4 + 4 + 2 unequal charges on the sphere S² with the logarithmic repulsion −ln r

10 classical particles lie on the unit sphere in ℝ³: 4 of kind A with charge q = 1, 4 of kind B with charge q = 2 and 2 of kind C with charge q = 6. A pair at chord distance r has the energy qq′ times −ln r. Enclose the lowest total energy E₀.

Bounds are rounded outwards (lower ones down, upper ones up). Unless stated otherwise, gaps come from the printed bounds, and shares of the gap are rounded so that they add up.

With t = x·y = 1 − r²/2, two unit charges have f(t) = −½ ln(2 − 2t). The zonal polynomials of S² are P₁ = t, P₂ = (3t² − 1)/2, P₃ = (5t³ − 3t)/2, P₄ = (35t⁴ − 30t² + 3)/8, … By the addition theorem, Σ_ij z_i z_j P_k(t_ij) ≥ 0 for any weights z.

First take z = q. Then any h = Σ c_k P_k ≤ f with c₁, c₂, … ≥ 0 gives E₀ ≥ [576c₀ − 92h(1)]/2, as Σq = 24 and Σq² = 92. That is the Delsarte–Yudin problem for M = 144/23 ≈ 6.261 equal particles. If their low multipoles vanished, a particle's partners would have Σ t^j = M⟨t^j⟩ − 1, with the uniform average ⟨t^j⟩, that is −1, 1.087, −1, 0.2522, … The best h of degree m touches f at the nodes t of their Gauss or Radau rule, with weights w, and proves 46 Σ w f. The table uses the unrounded t and w.
m | t (w) | f(t) | lower bound
1 | −0.190 (5.26) | −0.4336 | −105.0
2 | −1 (1.09), 0.020 (4.18) | −0.6931, −0.3363 | −99.20
3 | −0.926 (1.26), 0.042 (4) | −0.6743, −0.3254 | −98.96

A single h touches f at the same t for all pairs, whatever their charges. Instead give pairs of the kinds a and b their own h_ab = c_ab + Σ G_k[a, b] P_k ≤ f. If the matrices G_k are positive semidefinite, each multipole term T_k = ½ Σ_ij q_i q_j G_k[a_i, a_j] P_k(t_ij) is nonnegative, and E is a constant plus Σ_pairs qq′(f − h_ab) + Σ T_k. A certificate of degree 3, checked in interval arithmetic, is
h_AA = −0.24654 + 0.6527 P₁ + 0.2755 P₂ + 0.1263 P₃
h_AB = −0.24596 + 0.6299 P₁ + 0.2436 P₂ + 0.0896 P₃
h_AC = −0.27891 + 0.5308 P₁ + 0.1354 P₂ + 0.0189 P₃
h_BB = −0.24959 + 0.6082 P₁ + 0.2156 P₂ + 0.066 P₃
h_BC = −0.28695 + 0.5124 P₁ + 0.1198 P₂ + 0.0136 P₃
h_CC = −0.32636 + 0.4318 P₁ + 0.0666 P₂ + 0.0029 P₃
The G_k pass an exact positivity test, with determinants 1.3×10⁻⁸, 1.5×10⁻⁹, 1.7×10⁻⁸. The constant is qq′c_ab for each pair, less ½q² Σ_k G_k[a, a] for each particle:
E₀ ≥ 6 × (−0.24654) + 32 × (−0.24596) + 48 × (−0.27891) + 24 × (−0.24959) + 96 × (−0.28695) + 36 × (−0.32636) − 2 × 1.0545 − 8 × 0.8898 − 36 × 0.5013 = −95.29816.

Semidefinite programs give the best certificates. The middle columns are the dual optimum's nearest shell with at least 0.05 partners, as t (partners), and are uncertified.
degree | A around A | A around B | A around C | B around B | B around C | C around C | lower bound | seconds
1 | 0.085 (3) | 0.043 (4) | −0.169 (4) | 6×10⁻⁵ (3) | −0.222 (4) | −0.494 (1) | −103.50 | 0.07
2 | 0.429 (3) | 0.372 (3.41) | 0.017 (2.49) | 0.312 (1.68) | −0.073 (3.85) | −0.53 (1) | −96.85 | 0.1
3 | 0.635 (2.84) | 0.539 (1.52) | 0.024 (3.43) | 0.433 (2.42) | −0.07 (3.24) | −0.51 (1) | −95.288 | 0.1
4 | 0.682 (1.8) | 0.574 (1.82) | 0.132 (2.6) | 0.462 (1.06) | −0.011 (4) | −0.423 (0.27) | −94.701 | 0.2
5 | 0.732 (1.32) | 0.586 (1.97) | 0.185 (2.03) | 0.437 (1.01) | 0.003 (3.74) | −0.42 (0.46) | −94.5462 | 0.2
9 | 0.726 (1.16) | 0.59 (1.72) | 0.181 (2.59) | 0.444 (1.79) | 0.007 (2.79) | −0.43 (0.8) | −94.5393 | 0.5
16 | 0.727 (1.19) | 0.588 (1.86) | 0.183 (2.36) | 0.446 (1.49) | 0.008 (3.06) | −0.429 (0.72) | −94.5388 | 0.95

The best of 800 numerical descents (point group C2) has its nearest pairs in these ranges (up to four in a row).
pairs | t (partners) | energy of all such pairs
A around A | 0.71 (1), −0.75 (0.5), −0.87 to −0.89 (1.5) | −2.0645
A around B | 0.63 to 0.6 (1), 0.53 (0.5), −0.12 to −0.17 (1), −0.36 (0.5) | −8.9787
A around C | 0.22 to 0.17 (3), −0.49 (1) | −15.0306
B around B | 0.49 to 0.41 (2.5), −0.44 (0.5) | −3.1677
B around C | 0.04 (1), −0.04 (1), −0.61 (1), −0.87 (1) | −46.4821
C around C | −0.42 (1) | −18.7735
So −94.5388 ≤ E₀ ≤ −94.4971. Relative to the correlation energy (the 47.76 saved over random positions), the gap is 9.3% with a single h of degree 3, and with matrices 19% at degree 1, 4.9% at 2, 1.7% at 3, 0.43% at 4, 0.10% at 5, 0.088% at 9 and 0.087% at 16.

From unrounded values, the last gap comes from T₄ (16%), f − h on BC pairs (12%), T₃ (10%), f − h on AB pairs (10%) and other terms, each no larger (52% in all). In the degree-16 certificate, the top eigenvectors of G₁, G₂, …, times the charges, weight a C 4.71, 2.59, 0.35, −1.18, −1.48 times as much as an A, against the charge ratio 6.